Certifying the spin gap of 1,3,5-triphenylbenzene in the extended Hubbard model

The molecule is C₂₄H₁₈, with the SMILES c1ccc(-c2cc(-c3ccccc3)cc(-c3ccccc3)c2)cc1. Its 24 carbons, numbered in that order, have one π orbital each, and the 27 bonds are 1–2–…–13, 14–15–…–21, 23–24, 1–24, 4–23, 5–22, 7–14, 8–13, 15–22 and 16–21. The Hamiltonian is H = −Σ tᵢⱼhᵢⱼ + U Σ nᵢ↑nᵢ↓ + V Σ (nᵢ − 1)(nⱼ − 1), where hᵢⱼ = Σσ (c†ᵢσ cⱼσ + h.c.) hops along a bond. The hopping tᵢⱼ is 0.9 on 4–5, 7–8 and 15–16, and 1 on the other bonds, with U = 3 and V = 1 on the bonds.

For 24 π electrons in this finite lattice model, E(M) is the lowest energy with Sᶻ = M, that is, with total spin at least M. Is the ground state a singlet, and by what margin?

Bounds are rounded outwards (lower ones down, upper ones up). Gaps and ratios come from the rounded numbers.

The Hückel levels are ±2.3668, ±2.1065 (twice), ±1.8324, ±1.3776 (twice), ±1 (three times), ±0.9223 and ±0.6892 (twice), so 24 free electrons close a shell below a gap of 1.3784. Atoms 1, 3, 5, 7, 9, 11, 13, 15, 17, 19, 21 and 23 form one sublattice, against 12 in the other, so Ovchinnikov's rule suggests S = 0.

Free electrons have −32.94 at M = 0 and −31.56 at M = 1. With the interaction, matrix-product states of bond dimension 200 give E(0) ≤ −22.121 and E(1) ≤ −21.033.

The trial states suggest Δ = E(1) − E(0) ≈ 1.088, but a positive lower bound on Δ needs a lower bound on E(1) above −22.121. We minimize ⟨H⟩ over moments for which ⟨A†B⟩ is a positive semidefinite matrix, and verify the dual solution in interval arithmetic. The sector enters as ⟨A†Z⟩ = 0 for Z = Σnᵢ − 24 and, for M = 1, the total Sᶻ − 1. Moments are averaged over particle–hole conjugation and the 48 permutations of the atoms that preserve H. Rung 0 draws A and B from 1, cᵢσ, nᵢ, nᵢ↑nᵢ↓, cᵢ↑cᵢ↓ and the spins Sᵢ, and each later rung adds a family, all together with adjoints, spin-rotated images and i ↔ j.

rung | added | moments | seconds | E(0) ≥ | E(1) ≥ | Δ ≥ | Δ ≤
0 | – | 181 and 316 | 0.4 | −32.937 | −31.558 | −9.437 | 11.904
1 | nᵢ↓cᵢ↑ on the 24 atoms | 232 and 425 | 0.6 | −28.874 | −27.984 | −5.863 | 7.841
2 | c†ᵢσ cⱼσ′ and cᵢσ cⱼσ′ on the 27 bonds | 498 and 1037 | 3.0 | −23.886 | −23.224 | −1.103 | 2.853
3 | Sᶻᵢcⱼ↑ + S⁻ᵢcⱼ↓ on the 27 bonds | 676 and 1403 | 5.1 | −23.440 | −22.798 | −0.677 | 2.407
4 | nᵢcⱼ↑ on the 27 bonds | 962 and 1989 | 18 | −22.928 | −22.368 | −0.247 | 1.895
5 | c†ⱼ↓cᵢ↑cᵢ↓ on the 27 bonds | 1356 and 2791 | 40 | −22.708 | −22.140 | −0.019 | 1.675

No rung proves Δ > 0: the last leaves 1.107 between the bounds on E(1), which is 1.0 times the expected gap. The differences of each rung's two lower bounds, 0.890, 0.662, 0.642, 0.560 and 0.568 from rung 1 on, are only estimates. At rung 4, a rotation-invariant mixture with only ⟨S²⟩ ≥ 2 has 962 moments and gives E(1) ≥ −22.928, a loss of 0.560.

Some uncertified moments at rung 5, beside the symmetry-averaged trial states', are:

moment | M = 0, optimum | M = 0, trial | M = 1, optimum | M = 1, trial
⟨Sᶻ₁⟩ | 0.000 | 0.000 | 0.051 | 0.055
⟨Sᶻ₂⟩ | 0.000 | 0.000 | 0.018 | −0.005
⟨Sᶻ₃⟩ | 0.000 | 0.000 | 0.049 | 0.042
⟨Sᶻ₄⟩ | 0.000 | 0.000 | 0.029 | 0.018
⟨Sᶻ₅⟩ | 0.000 | 0.000 | 0.024 | 0.058
⟨Sᶻ₆⟩ | 0.000 | 0.000 | 0.094 | 0.130
⟨h₁₂⟩ | 1.233 | 1.247 | 1.181 | 1.191
⟨h₂₃⟩ | 1.260 | 1.268 | 1.240 | 1.286
⟨h₃₄⟩ | 1.168 | 1.202 | 1.095 | 1.089
⟨h₄₅⟩ | 0.659 | 0.563 | 0.757 | 0.732
⟨h₅₆⟩ | 1.173 | 1.208 | 1.092 | 1.015

For other values of V the first rungs give these lower bounds on Δ.

V | E(0) ≤ | E(1) ≤ | difference | rung 1 | rung 2 | rung 3 | rung 4
0 | −18.484 | −17.625 | 0.859 | −1.258 | −1.211 | −0.146 | −0.098
0.375 | −19.659 | −18.708 | 0.951 | −2.736 | −1.165 | −0.330 | −0.096
0.75 | −21.016 | −19.967 | 1.049 | −4.542 | −1.152 | −0.551 | −0.209
1.5 | −24.911 | −23.343 | 1.568 | −9.393 | −1.293 | −1.241 | −0.582
3 | −51.906 | −46.502 | 5.404 | −10.212 | 0.897 | 0.897 | 2.062